First stop band for sound in a laminate of three layers

Longitudinal waves cross an infinite laminate of period 1, obeying −(p u′)′ = λ w u with λ = (2πν)². Its layers have thicknesses d = 0.6, 0.3 and 0.1, moduli p = 20, 20 and 2, and densities w = 5, 12 and 2. Bound the frequencies ν₁ and ν₂ at the edges of the first gap.

Bounds are rounded outwards (lower ones down, upper ones up). Percentages come from the printed numbers, and those after “at least” are rounded down.

The edges are the two lowest antiperiodic eigenvalues λⱼ = 1/xⱼ, and by Hadamard's theorem the period's transfer matrix has (2 + tr T)/4 = Π(1 − λxⱼ). A layer with r = d/p, m = wd and φ² = λrm multiplies (u, pu′) by [[cos φ, r sin φ/φ], [−λm sin φ/φ, cos φ]]. The running product T is a power series with exact rational coefficients, shown here cut short and rounded:

through layer | r | m | T₁₁ | T₁₂ | T₂₁ | T₂₂
1 | 0.03 | 3 | 1 − 0.045λ + 0.0003375λ² | 0.03 − 0.00045λ | −3λ + 0.045λ² | 1 − 0.045λ + 0.0003375λ²
2 | 0.015 | 3.6 | 1 − 0.117λ + 0.002754λ² | 0.045 − 0.00207λ | −6.6λ + 0.3204λ² | 1 − 0.18λ + 0.004266λ²
3 | 0.05 | 0.2 | 1 − 0.452λ + 0.019913λ² | 0.095 − 0.011378λ | −6.8λ + 0.37713λ² | 1 − 0.194λ + 0.0055992λ²

The full, unrounded product has
(2 + tr T)/4 ≈ 1 − 0.1615 λ + 0.00637808 λ² − 9.08310×10⁻⁵ λ³ + 6.67826×10⁻⁷ λ⁴ − 3.00720×10⁻⁹ λ⁵ + …

The xⱼ are the Green's operator's eigenvalues, all positive, and Newton's identities give its traces sₙ = Σ xⱼⁿ:
s₁ = Σr Σm/4 = 0.095×6.8/4 = 0.1615
s₂ ≈ 0.1615 s₁ − 0.00637808 × 2 ≈ 0.0133261
s₃ ≈ 0.1615 s₂ − 0.00637808 s₁ + 9.08310×10⁻⁵ × 3 ≈ 0.00139460
s₄ ≈ 0.1615 s₃ − 0.00637808 s₂ + 9.08310×10⁻⁵ s₁ − 6.67826×10⁻⁷ × 4 ≈ 0.000152231
s₅ ≈ 0.1615 s₄ − 0.00637808 s₃ + 9.08310×10⁻⁵ s₂ − 6.67826×10⁻⁷ s₁ + 3.00720×10⁻⁹ × 5 ≈ 1.68080×10⁻⁵

Since x₁ ≤ s₁, ν₁ ≥ 0.396 (Lyapunov, Krein). The ratio sₙ/sₙ₋₁ bounds x₁ from below, being a weighted mean of the xⱼ. Likewise the roots of (s₃ − xs₂)(s₅ − xs₄) = (s₄ − xs₃)² are Ritz values, and bound x₁ and x₂ from below. From these s₂ to s₅, x² − 0.13953x + 0.0031785 ≈ 0, so x₁ ≥ 0.11085 and x₂ ≥ 0.0286. Each leaves less of s₅ for the other: x₁⁵ + x₂⁵ ≤ s₅, with x₂ ≤ x₁, gives x₁ ≤ 0.11092 and x₂ ≤ 0.0372. The exact traces confirm all four. Without rounding, in terms of ν = 1/(2π√x), and ending at other traces, against a true gap of about 0.4240 (uncertified, from the roots of 2 + tr T):

last trace | ν₁ | ν₂ | share of the gap proved
1 | ≥ 0.396 | ≥ 0.560 | none
2 | [0.468, 0.555] | ≥ 0.560 | 1.18%
3 | [0.476, 0.492] | ≥ 0.634 | 33.5%
4 | [0.4775, 0.4800] | [0.715, 1.259] | 55.4%
5 | [0.47788, 0.47801] | [0.833, 0.940] | 83.7%
6 | [0.4779067, 0.4779129] | [0.886, 0.908] | 96.2%
7 | [0.4779081, 0.4779085] | [0.8988, 0.9030] | 99.3%
8 | [0.4779081, 0.4779083] | [0.90133, 0.90209] | 99.9%
9 | [0.4779081, 0.4779082] | [0.90179, 0.90194] | 99.97%

Nine traces take 28 ms and forbid 0.4779082 < ν < 0.90179, a band 61% as wide as its central frequency. By their upper bounds, the two edges supply at least 68% and 19% of s₁, and 97% and 2.1% of s₃. The travel time is Σ√(rm) ≈ 0.300 + 0.232 + 0.100, so Bragg's condition gives ν ≈ 0.791, inside the gap.